Quantum bond vibrations in a C₂₀H₁₄⁻ skeleton with one five-membered ring, two seven-membered rings and one eight-membered ring

In a Su–Schrieffer–Heeger model without Coulomb terms, 21 π electrons in all, each of spin ½, move on 20 carbon atoms, bonded along 1–2–3–4–5–6–7–8–9–10–11–12–13–14–15–1, 4–13, 5–20–19–18–17–16–7, 6–12. The one-electron matrix h has −t on each of the 23 bonds, and each t is the coordinate of its own untruncated oscillator, with the potential (t − 1)²/κ and the quantum ω. In units of an unstrained bond's hopping, κ = 0.4 and ω = 0.2. Enclose the ground energy E, counted from the free oscillators' zero-point energy.

Bounds are rounded outwards (lower ones down, upper ones up), and both terms of a bond's energy are rounded so as to lower it. The tables' gaps come from the printed numbers.

At t = 1, det(x + h) = (x − 1)(x¹⁹ + x¹⁸ − 22x¹⁷ − 22x¹⁶ + 199x¹⁵ + 197x¹⁴ − 961x¹³ − 939x¹² + 2676x¹¹ + 2596x¹⁰ − 4288x⁹ − 4218x⁸ + 3635x⁷ + 3837x⁶ − 1209x⁵ − 1669x⁴ − 75x³ + 199x² + 33x − 1). The occupied Hückel levels are −2.543, −2.020, −1.821, −1.657, −1.446, −1.388, −1.118, −1.000, −0.414, −0.026, 0.273, the last singly, which before rounding give −26.592. A Lewis structure that doubles 1–15, 2–3, 4–5, 6–12, 7–16, 8–9, 10–11, 13–14, 17–18, at t = 1.4, gives E ≤ −9·2.4 = −21.6.

At any geometry the electrons' energy is at least −tr|X| + μ, with X = h − μ, and tr|X| ≤ tr(A + XA⁻¹X)/2 for every matrix A > 0. That is quadratic in the t's, so H lies above a set of softened harmonic oscillators. For μ = 0 and a diagonal A, each atom adds −A/2. A bond gains −ct², with c the mean of 1/A on its two atoms, and its ground energy is −c/(1 − κc) + (ω/2)(√(1 − κc) − 1).
A = 1.9, as in McClelland's bound, gives E ≥ −20·0.95 − 23(0.6667 + 0.0112) = −34.5917. Better, take A = 1.8 on the 14 atoms with two bonds and 2.2 on the six atoms with three bonds:
eleven bonds of type 2–2: c = 5/9, 1 − κc = 7/9, energy −0.7143 − 0.0119
six bonds of type 2–3: c = 50/99, 1 − κc = 79/99, energy −0.633 − 0.0107
six bonds of type 3–3: c = 5/11, 1 − κc = 9/11, energy −0.5556 − 0.0096
So E ≥ −(14·1.8 + 6·2.2)/2 − 11·0.7262 − 6·0.6437 − 6·0.5652 = −34.4416.

From above, relaxing the bonds to t = 1 + κp, with p the bond order, moves the levels to −3.08, −2.49, −2.26, −2.06, −1.79, −1.73, −1.39, −1.22, −0.50, −0.08, 0.33, at an elastic cost of 3.160. From the unrounded levels, that determinant gives E ≤ −29.739, and mixing in states with one phonon and one electron–hole pair gives E ≤ −29.848 (30 ms). The tables give upper minus lower bound relative to the upper bound's gain over Hückel, here 3.256. The choice A = |X|, with μ at the Fermi level, makes the inequality exact at one geometry, but here μ lies on the half-filled level, so |X| is singular. The first two rows are worked above, and the last bound is a separate certificate with a full matrix A.
A | E ≥ | gap
a number | −34.5917 | 146%
by number of bonds | −34.4416 | 141%
optimized (10 ms) | −30.406 | 17%

The optimized A leaves frequencies of 0.61 to 0.90 times ω. Against the determinant it loses 0.667, 23% of that in the potential's minimum and 77% in zero-point energy, while the phonon admixture gains 0.109. Uncertified:
bonds | relaxed t | mean t in the lower bound
1–2 | 1.27 | 1.25
1–15 | 1.22 | 1.24
2–3 | 1.25 | 1.26
3–4 | 1.24 | 1.22
4–5, 7–8 | 1.21 | 1.21
4–13 | 1.18 | 1.18
5–6 | 1.22 | 1.22
5–20 | 1.18 | 1.19
6–7 | 1.16 | 1.16
6–12 | 1.20 | 1.20
7–16 | 1.25 | 1.24
8–9 | 1.30 | 1.28
9–10, 13–14, 18–19 | 1.21 | 1.22
10–11, 19–20 | 1.30 | 1.29
11–12 | 1.19 | 1.20
12–13 | 1.22 | 1.21
14–15 | 1.29 | 1.27
16–17 | 1.23 | 1.24
17–18 | 1.27 | 1.26

one change | range of relaxed t | E ≥, optimized A | E ≤ | gap
ω = 0.03 | as above | −29.911 | −29.758 | 4.8%
ω = 0.3 | as above | −30.653 | −29.893 | 23%
ω = 0.5 | as above | −31.107 | −29.969 | 34%
ω = 1 | as above | −32.114 | −30.113 | 57%
κ = 0.1 | 1.04 to 1.07 | −27.611 | −27.409 | 25%
κ = 0.2 | 1.08 to 1.15 | −28.557 | −28.224 | 20%
κ = 0.3 | 1.12 to 1.22 | −29.487 | −29.037 | 18%
κ = 1.2 | 1.45 to 2.00 | −37.636 | −36.362 | 13%
κ = 1.5 | 1.52 to 2.30 | −40.354 | −38.842 | 12%